Sharing out the kinetic energy in LiH₄⁶⁺ as a piece of the face-centred cubic lattice

Nuclei 1–5, of charges 1, 3, 1, 1, 1, are fixed at (0,0,1), (0,1,0), (1,0,0), (1,2,0) and (2,2,1), in units of 1/√2. An electron in ℝ³, at distances r₁, …, r₅ from them, has H = −½Δ − 1/r₁ − 3/r₂ − 1/r₃ − 1/r₄ − 1/r₅ in atomic units. How well do fragments of fewer than 5 nuclei bound its ground energy E from below?

Bounds are rounded outwards (lower ones down, upper ones up). Gaps, and the percentages of them closed, come from the printed bounds.

The point group is C₁, and no two sites are equivalent. The distances are
site | to 1 | to 2 | to 3 | to 4 | to 5
1 | 0 | 1 | 1 | 1.73 | 2
2 | 1 | 0 | 1 | 1 | 1.73
3 | 1 | 1 | 0 | 1.41 | 1.73
4 | 1.73 | 1 | 1.41 | 0 | 1
5 | 2 | 1.73 | 1.73 | 1 | 0

If H is an average of Hamiltonians with charges on fewer sites, E is at least the average of their ground energies, since H's ground state is a trial state for each of these fragments. Single atoms do best with charge 7 each and the weights 1/7, 3/7, 1/7, 1/7 and 1/7, which gives E ≥ −24.5. For more sites, a search with linear programs picks weights, and charges in steps of 0.5. Beyond pairs it skips some sets of sites, favouring the most spread out. Pairs are certified in spheroidal coordinates, larger fragments by Birman–Schwinger.

With nearest-neighbour pairs:
−½Δ − 3/r₁ − 4/r₂ (sites 1 apart) ≥ −11.16, weight 1/3
−½Δ − 4/r₂ − 3/r₃ (sites 1 apart) ≥ −11.16, weight 1/3
−½Δ − 4/r₂ − 3/r₄ (sites 1 apart) ≥ −11.16, weight 1/12
−½Δ − 3/r₄ − 4/r₅ (sites 1 apart) ≥ −11.16, weight 1/4
The charges add up: (1/3)(3) = 1 on {1}; (1/3)(4) + (1/3)(4) + (1/12)(4) = 3 on {2}; (1/3)(3) = 1 on {3}; (1/12)(3) + (1/4)(3) = 1 on {4}; (1/4)(4) = 1 on {5}. So E ≥ −(1/3)(11.16) − (1/3)(11.16) − (1/12)(11.16) − (1/4)(11.16) ≥ −11.16.

With all pairs:
−½Δ − 3.5/r₁ − 3.5/r₂ (sites 1 apart) ≥ −10.38, weight 1/7
−½Δ − 3.5/r₁ − 3.5/r₄ (sites 1.73 apart) ≥ −8.29, weight 1/7
−½Δ − 3.5/r₂ − 3.5/r₃ (sites 1 apart) ≥ −10.38, weight 2/7
−½Δ − 3.5/r₂ − 3.5/r₄ (sites 1 apart) ≥ −10.38, weight 1/7
−½Δ − 3.5/r₂ − 3.5/r₅ (sites 1.73 apart) ≥ −8.29, weight 2/7
The charges add up: (1/7)(3.5) + (1/7)(3.5) = 1 on {1}; (1/7)(3.5) + (2/7)(3.5) + (1/7)(3.5) + (2/7)(3.5) = 3 on {2}; (2/7)(3.5) = 1 on {3}; (1/7)(3.5) + (1/7)(3.5) = 1 on {4}; (2/7)(3.5) = 1 on {5}. So E ≥ −(1/7)(10.38) − (1/7)(8.29) − (2/7)(10.38) − (1/7)(10.38) − (2/7)(8.29) ≥ −9.49.

With triples:
−½Δ − 2/r₁ − 3/r₂ − 2/r₄ (sites 1, 1.73, 1 apart) ≥ −8.63, weight 1/2
−½Δ − 3/r₂ − 2/r₃ − 2/r₅ (sites 1, 1.73, 1.73 apart) ≥ −7.86, weight 1/2
The charges add up: (1/2)(2) = 1 on {1}; (1/2)(3) + (1/2)(3) = 3 on {2}; (1/2)(2) = 1 on {3}; (1/2)(2) = 1 on {4}; (1/2)(2) = 1 on {5}. So E ≥ −(1/2)(8.63) − (1/2)(7.86) ≥ −8.25.

With quadruples:
−½Δ − 1/r₁ − 3/r₂ − 1.5/r₃ − 2.5/r₅ (sites 1, 1, 2, 1, 1.73, 1.73 apart) ≥ −8.64, weight 1/3
−½Δ − 2/r₁ − 3/r₂ − 2/r₄ (sites 1, 1.73, 1 apart) ≥ −8.63, weight 1/3
−½Δ − 3/r₂ − 1.5/r₃ − 1/r₄ − 0.5/r₅ (sites 1, 1, 1.73, 1.41, 1.73, 1 apart) ≥ −7.40, weight 1/3
The charges add up: (1/3)(1) + (1/3)(2) = 1 on {1}; (1/3)(3) + (1/3)(3) + (1/3)(3) = 3 on {2}; (1/3)(1.5) + (1/3)(1.5) = 1 on {3}; (1/3)(2) + (1/3)(1) = 1 on {4}; (1/3)(2.5) + (1/3)(0.5) = 1 on {5}. So E ≥ −(1/3)(8.64) − (1/3)(8.63) − (1/3)(7.40) ≥ −8.23.

All 5 nuclei together, with 8 Sturmian shells each, give −8.20 ≤ E ≤ −8.06 in 1.3 s. Gaps are measured from −8.06.
fragments | site sets tried | lower | gap/(−E) | previous gap closed | added time
atoms | 5 | −24.5 | 204% | – | –
nearest-neighbour pairs | 5 | −11.16 | 38% | 81% | 0.4 s
all pairs | 10 | −9.49 | 18% | 54% | 0.4 s
triples | 7 | −8.25 | 2.4% | 87% | 9.2 s
quadruples | 4 | −8.23 | 2.1% | 11% | 18 s
About 17% of the last gap is slack in the fragments' own floors, judging by uncertified energies.

By weight, the chosen pairs are 1.31 apart, against 1.36 over all 10 pairs. Searching again without one pair takes −9.49 to −10.60 for {2,5}, −10.38 for {2,3}, −10.22 for {1,2}, −10.22 for {2,4} and −9.58 for {1,4}. The pair bound lets each fragment choose its own state, with these uncertified moments:
state | ⟨−½Δ⟩ | ⟨1/r⟩ at 1 | ⟨1/r⟩ at 2 | ⟨1/r⟩ at 3 | ⟨1/r⟩ at 4 | ⟨1/r⟩ at 5
{1,2}, charges 3.5, 3.5 | 5.50 | 2.27 | 2.27 | – | – | –
{1,4}, charges 3.5, 3.5 | 5.63 | 1.99 | – | – | 1.99 | –
{2,3}, charges 3.5, 3.5 | 5.50 | – | 2.27 | 2.27 | – | –
{2,4}, charges 3.5, 3.5 | 5.50 | – | 2.27 | – | 2.27 | –
{2,5}, charges 3.5, 3.5 | 5.63 | – | 1.99 | – | – | 1.99
all 5 | 4.5 | 1.04 | 2.95 | 1.07 | 1.03 | 0.601
On average they pay 5.56 of kinetic energy for 15.1 of attraction, where the real state pays 4.5 for 12.6.

The nuclei repel by at least 15.09, so the −11.16 from nearest-neighbour pairs, unlike the atoms' bound, puts this geometry above −4.5, the energy of Li²⁺ and 4 distant bare nuclei.